Li₃H⁹⁺ as an irregular cluster: a lower bound from the local energy of a combination of Slater functions

An electron moves around these fixed nuclei, with positions (x, y, z) in bohr:
  1: charge 1 at (−0.67, −0.49, 0.13)
  2: charge 3 at (−0.09, −0.09, −0.39)
  3: charge 3 at (−0.34, 0.38, 0.18)
  4: charge 3 at (0.46, −0.28, 0.2)
E is the ground-state energy. In atomic units, without the constant repulsion between the nuclei, H = −∇²/2 + V, where V is the sum over the nuclei of −(charge)/(distance from the nucleus). Write Δ for ∇².
A variational calculation with many Gaussians gives E ≈ −14.223 (computed). The task is to prove a lower bound without a basis set.

Terms that are alike share a coefficient, and are written as sums:
  Σ is over all the nuclei
  Σ_A is over nucleus 1
  Σ_C is over nucleus 3
  Σ_K is over the pair (2, 3), 0.78 apart
  Σ_L is over the pair (2, 4), 0.83 apart
  Σ_M is over the pair (1, 2), 0.88 apart
  Σ_N is over the pair (1, 3), 0.93 apart
  Σ_O is over the pair (3, 4), 1.0 apart
  Σ_P is over the pair (1, 4), 1.2 apart
  Σ_U is over the triple (2, 3, 4)
Inside a sum, a, b and d are the electron's distances from the first, second and third nucleus. So |∇a| = 1 and Δa = 2/a, and c = ∇a·∇b is the cosine of the angle between the directions to the two nuclei. Also r² = x² + y² + z².

For a positive function P, which may have cusps but no kink across a surface, the local energy of φ = P is
  W = Hφ/φ = V − ΔP/(2P).
For any state ψ, integration by parts gives ⟨ψ|H − W|ψ⟩ = ∫|∇ψ − ψ∇φ/φ|²/2 ≥ 0, so E ≥ inf W (Barta's inequality). If P is a linear combination of fixed functions, W ≥ a given bound is one linear constraint on the coefficients for each point, so the best bound comes from linear programs, and needs no integrals. Only a few constraints are active. Adding a multiple of f to P changes W at the rate ((V − W)f − Δf/2)/P. The sum of these rates, weighted by the active constraints' Lagrange multipliers, is the rate at which the best bound starts to change, so it gives the coefficient's sign. The exception is an f that outgrows P far away, as a negative coefficient would then make P negative. Limits are for ε → 0⁺. Where W diverges, the constraint is that its leading coefficient is not negative, and the rates are those of that coefficient. The rates use the printed coefficients. Multipliers and optimized values are only computed. The multipliers add up to 1, apart from those where W diverges, and negligible ones are left out. “Proved” means that P > 0 and W ≥ the bound were verified for all configurations by interval arithmetic on boxes, with 1/r as a coordinate far away, and with each pole bounded through its coefficient. Proved bounds are rounded down, and the gaps and their percentages come from the bounds and E as printed.

Far away, W tends to −k²/2 if P falls off as exp(−kr), so the bound can only approach E if k ≤ √(−2E) ≈ 5.33. Start with equal orbitals on all the nuclei, P = Σ(exp(−4.8a)). At a nucleus, W has a pole with coefficient 4.8/P minus the charge. For one nucleus of each kind:
  nucleus 1: P ≈ 1.030, coefficient 3.660
  nucleus 2: P ≈ 1.057, coefficient 1.541
  nucleus 3: P ≈ 1.042, coefficient 1.607
  nucleus 4: P ≈ 1.030, coefficient 1.660
No pole is negative, and E ≥ −21.1 is proved, which leaves a gap of 6.9 to the computed E. W is lowest at (−0.03, −0.03, 0.07), 0.47 from nucleus 2, which is constraint (1).

Each new term comes from a scan of simple ones, with exponents and constants sized from the variational calculation. Every candidate in turn is added, with all the coefficients roughly optimized, and is set aside if that fails or makes them very large. One of the rest is picked by how close its bound comes to the computed E, with a penalty for a long formula. The other candidates shown are sampled afterwards, favouring those that gain, but leaving out any that beat it or nearly tie. Pairs of the candidates shown are tried too, though some may be skipped. A pair is kept only if it looks clearly better than those tried that include the term picked and have no tiny coefficient. The search also tries dropping a term that it added earlier. These tries are reported only when they are adopted.

Round 1. About 220 candidates are tried for a term βf, including these:
  f = Σ_O(b exp(−4.8a)), Δf = Σ_O((2/b − 9.6b/a + 23.04b − 9.6c) exp(−4.8a)). It outgrows P far away, so β ≥ 0.
  f = Σ_U(exp(−1.6a − 1.6b − 1.6d)).
  f = Σ_P(exp(−0.96a − 3.84b)), Δf = Σ_P((−1.92/a − 7.68/b + 0.9216(17 + 8c)) exp(−0.96a − 3.84b)).
  f = Σ_P((b − a) exp(−4.8b)), Δf = Σ_P((−2/a + 2/b − 19.2 + 9.6a/b − 23.04a + 23.04b + 9.6c) exp(−4.8b)).
With all the coefficients optimized again:
  f | rate at (1) | best β | bound
  Σ_O(b exp(−4.8a)) | −1.7 | no gain (meaning under about 1% of what is left to gain)
  Σ_U(exp(−1.6a − 1.6b − 1.6d)) | 3.4 | 14 | −16.3
  Σ_P(exp(−0.96a − 3.84b)) | 0.80 | 2.1 | −20.7
  Σ_P((b − a) exp(−4.8b)) | 1.6 | 0.56 | −20.4
Keep Σ_U(exp(−1.6a − 1.6b − 1.6d)), so that P = Σ(exp(−4.8a)) + β Σ_U(exp(−1.6a − 1.6b − 1.6d)).
With β = 14, E ≥ −16.4 is proved, which leaves a gap of 2.2.
At the optimum, the active constraint is:
  (1) (−0.38, −0.25, −0.36), 0.33 from nucleus 2: multiplier 1

Round 2. About 220 candidates are tried for a term γf, including these:
  f = Σ_P((a + b)² exp(−2.4a − 2.4b)), Δf = Σ_P((4(a + b)/a − 4.8(a + b)²/a + 4(a + b)/b − 4.8(a + b)²/b + 4(1 + c) − 19.2(1 + c)(a + b) + 11.52(1 + c)(a + b)²) exp(−2.4a − 2.4b)). It outgrows P far away, so γ ≥ 0.
  f = Σ_M(exp(−3a − 3b)), Δf = Σ_M((−6/a − 6/b + 18 + 18c) exp(−3a − 3b)).
  f = Σ_L(exp(−3a − 3b)), Δf = Σ_L((−6/a − 6/b + 18 + 18c) exp(−3a − 3b)).
  f = Σ_M((a + b) exp(−2.4a − 2.4b)), Δf = Σ_M((2/a − 4.8(a + b)/a + 2/b − 4.8(a + b)/b − 9.6(1 + c) + 11.52(1 + c)(a + b)) exp(−2.4a − 2.4b)). It outgrows P far away, so γ ≥ 0.
  f = Σ_K((a + b) exp(−2.4a − 2.4b)), Δf = Σ_K((2/a − 4.8(a + b)/a + 2/b − 4.8(a + b)/b − 9.6(1 + c) + 11.52(1 + c)(a + b)) exp(−2.4a − 2.4b)). It outgrows P far away, so γ ≥ 0.
With all the coefficients optimized again:
  f | rate at (1) | best γ | bound
  Σ_P((a + b)² exp(−2.4a − 2.4b)) | 0.11 | 0.76 | −16.28
  Σ_M(exp(−3a − 3b)) | 0.81 | 0.41 | −16.16
  Σ_L(exp(−3a − 3b)) | −0.096 | −1.9 | −16.15
  Σ_M((a + b) exp(−2.4a − 2.4b)) | 0.69 | 1.4 | −16.00
  Σ_K((a + b) exp(−2.4a − 2.4b)) | 0.34 | 2.4 | −15.74
Keep Σ_K((a + b) exp(−2.4a − 2.4b)), so that P = Σ(exp(−4.8a)) + β Σ_U(exp(−1.6a − 1.6b − 1.6d)) + γ Σ_K((a + b) exp(−2.4a − 2.4b)).
With γ = 2.4 and β = 7, E ≥ −15.77 is proved, which leaves a gap of 1.5.
At the optimum, the active constraints are:
  (1) (−0.29, −0.31, −0.23), 0.34 from nucleus 2: multiplier 0.52
  (2) (−0.22, −0.07, −0.28), 0.17 from nucleus 2: multiplier 0.48

Round 3. So far k = 4.8. Try other values in P = Σ(exp(−ka)) + β Σ_U(exp(−ka/3 − kb/3 − kd/3)) + γ Σ_K((a + b) exp(−0.5ka − 0.5kb)), with k/3 rounded up to two digits, optimizing the coefficients for each:
  k = 3.8: −16.99
  k = 4.2: −16.18
  k = 4.6: −15.84
  k = 4.8: −15.74
  k = 5: −15.93
  k = 5.3: −16.78
So k stays at 4.8.

Round 4. About 220 candidates are tried for a term δf, including these:
  f = Σ_K((b² − a²) exp(−6b)), Δf = Σ_K((12a²/b − 36b − 36a² + 24ac + 36b²) exp(−6b)).
  f = Σ_A(a² exp(−4.8a)), Δf = Σ_A((6 − 28.8a + 23.04a²) exp(−4.8a)). It outgrows P far away, so δ ≥ 0.
  f = Σ_K((a² − b²) exp(−6a)), Δf = Σ_K((−36a + 12b²/a + 36a² − 36b² + 24bc) exp(−6a)).
  f = Σ_M(exp(−0.96a − 3.84b)), Δf = Σ_M((−1.92/a − 7.68/b + 0.9216(17 + 8c)) exp(−0.96a − 3.84b)).
  f = Σ_K(ab exp(−3a − 3b)), Δf = Σ_K((2a/b + 2b/a − 6a(2 + c) − 6b(2 + c) + 2c + 18ab(1 + c)) exp(−3a − 3b)).
  f = Σ_K((a + b)² exp(−2.4a − 2.4b)), Δf = Σ_K((4(a + b)/a − 4.8(a + b)²/a + 4(a + b)/b − 4.8(a + b)²/b + 4(1 + c) − 19.2(1 + c)(a + b) + 11.52(1 + c)(a + b)²) exp(−2.4a − 2.4b)). It outgrows P far away, so δ ≥ 0.
With all the coefficients optimized again:
  f | rates at (1), (2) | weighted sum | best δ | bound
  Σ_K((b² − a²) exp(−6b)) | 0.018, 0.019 | 0.018 | no gain
  Σ_A(a² exp(−4.8a)) | 0.071, −0.11 | −0.016 | no gain
  Σ_K((a² − b²) exp(−6a)) | 0.45, 1.4 | 0.91 | 0.078 | −15.68
  Σ_M(exp(−0.96a − 3.84b)) | 1.4, 1.5 | 1.4 | 0.40 | −15.42
  Σ_K(ab exp(−3a − 3b)) | 0.043, −0.11 | −0.030 | −8.5 | −15.60
  Σ_K((a + b)² exp(−2.4a − 2.4b)) | 0.22, −0.77 | −0.26 | no gain
Keep Σ_M(exp(−0.96a − 3.84b)), so that P = Σ(exp(−4.8a)) + β Σ_U(exp(−1.6a − 1.6b − 1.6d)) + γ Σ_K((a + b) exp(−2.4a − 2.4b)) + δ Σ_M(exp(−0.96a − 3.84b)).
With δ = 0.4, γ = 2 and β = 10, E ≥ −15.45 is proved, which leaves a gap of 1.2.
At the optimum, the active constraints are:
  (1) (0.3, −0.6, 0.01), 0.41 from nucleus 4: multiplier 0.65
  (2) (−0.54, 0.11, 0.17), 0.34 from nucleus 3: multiplier 0.24
  (3) (−0.19, 0, −0.38), 0.13 from nucleus 2: multiplier 0.11

Round 5. About 210 candidates are tried for a term ηf, including these:
  f = Σ_C(a³ exp(−4.8a)), Δf = Σ_C((12a − 38.4a² + 23.04a³) exp(−4.8a)). It outgrows P far away, so η ≥ 0.
  f = exp(−6√(0.2 + r²)), Δf = (36r²/(0.2 + r²) + 6r²/((0.2 + r²)√(0.2 + r²)) − 18/√(0.2 + r²)) exp(−6√(0.2 + r²)).
  f = Σ_N((a − b) exp(−4.8a)), Δf = Σ_N((2/a − 2/b − 19.2 + 9.6b/a + 23.04a − 23.04b + 9.6c) exp(−4.8a)).
  f = Σ_P((a − b) exp(−4.8a)), Δf = Σ_P((2/a − 2/b − 19.2 + 9.6b/a + 23.04a − 23.04b + 9.6c) exp(−4.8a)).
  f = Σ_P(exp(−4.8a)/(1 + b)), Δf = Σ_P((−9.6/(a(1 + b)) + 23.04/(1 + b) − 2/(b(1 + b)²) + 9.6c/(1 + b)² + 2/(1 + b)³) exp(−4.8a)).
  f = Σ_M(exp(−2.4a − 2.4b)), Δf = Σ_M((−4.8/a − 4.8/b + 11.52(1 + c)) exp(−2.4a − 2.4b)).
  f = Σ_O((a + b) exp(−2.4a − 2.4b)), Δf = Σ_O((2/a − 4.8(a + b)/a + 2/b − 4.8(a + b)/b − 9.6(1 + c) + 11.52(1 + c)(a + b)) exp(−2.4a − 2.4b)).
With all the coefficients optimized again:
  f | rates at (1), (2), (3) | weighted sum | best η | bound
  Σ_C(a³ exp(−4.8a)) | 0.012, −0.093, −0.093 | −0.025 | no gain
  exp(−6√(0.2 + r²)) | −0.058, −0.056, −0.19 | −0.072 | −4.1 | −15.17
  Σ_N((a − b) exp(−4.8a)) | 0.053, 0.60, 0.0023 | 0.18 | 0.80 | −15.35
  Σ_P((a − b) exp(−4.8a)) | 0.075, 0.40, 0.057 | 0.15 | 0.67 | −15.35
  Σ_P(exp(−4.8a)/(1 + b)) | −0.055, −0.19, −0.12 | −0.095 | −0.71 | −15.36
  Σ_M(exp(−2.4a − 2.4b)) | −0.087, −0.083, −0.019 | −0.079 | no gain
  Σ_O((a + b) exp(−2.4a − 2.4b)) | 0.17, 0.10, −0.32 | 0.099 | 0.71 | −15.39
Keep exp(−6√(0.2 + r²)), so that P = Σ(exp(−4.8a)) + β Σ_U(exp(−1.6a − 1.6b − 1.6d)) + γ Σ_K((a + b) exp(−2.4a − 2.4b)) + δ Σ_M(exp(−0.96a − 3.84b)) + η exp(−6√(0.2 + r²)).
With η = −4, δ = 0.5, γ = 2 and β = 13, E ≥ −15.2 is proved, which leaves a gap of 0.98.

So far, P = Σ(exp(−4.8a)) + 13 Σ_U(exp(−1.6a − 1.6b − 1.6d)) + 2 Σ_K((a + b) exp(−2.4a − 2.4b)) + 0.5 Σ_M(exp(−0.96a − 3.84b)) − 4 exp(−6√(0.2 + r²))
gives E ≥ −15.2. The gap is 6.9% of the binding energy, −E.

The search went further. Those steps are left out, as each gained little or was not proved, but they did lead to a better bound. The best one proved is E ≥ −14.98, which leaves a gap of 0.76, and comes from
  P = Σ(exp(−4.8a)) + 12.3 Σ_U(exp(−1.6a − 1.6b − 1.6d)) + 2.3 Σ_K((a + b) exp(−2.4a − 2.4b)) + 0.6 Σ_M(exp(−0.96a − 3.84b)) − 3.6 exp(−6√(0.2 + r²)) − 1.7 Σ_O(exp(−2.4a − 4.8b)) − 0.7 Σ_A(exp(−4.8a)).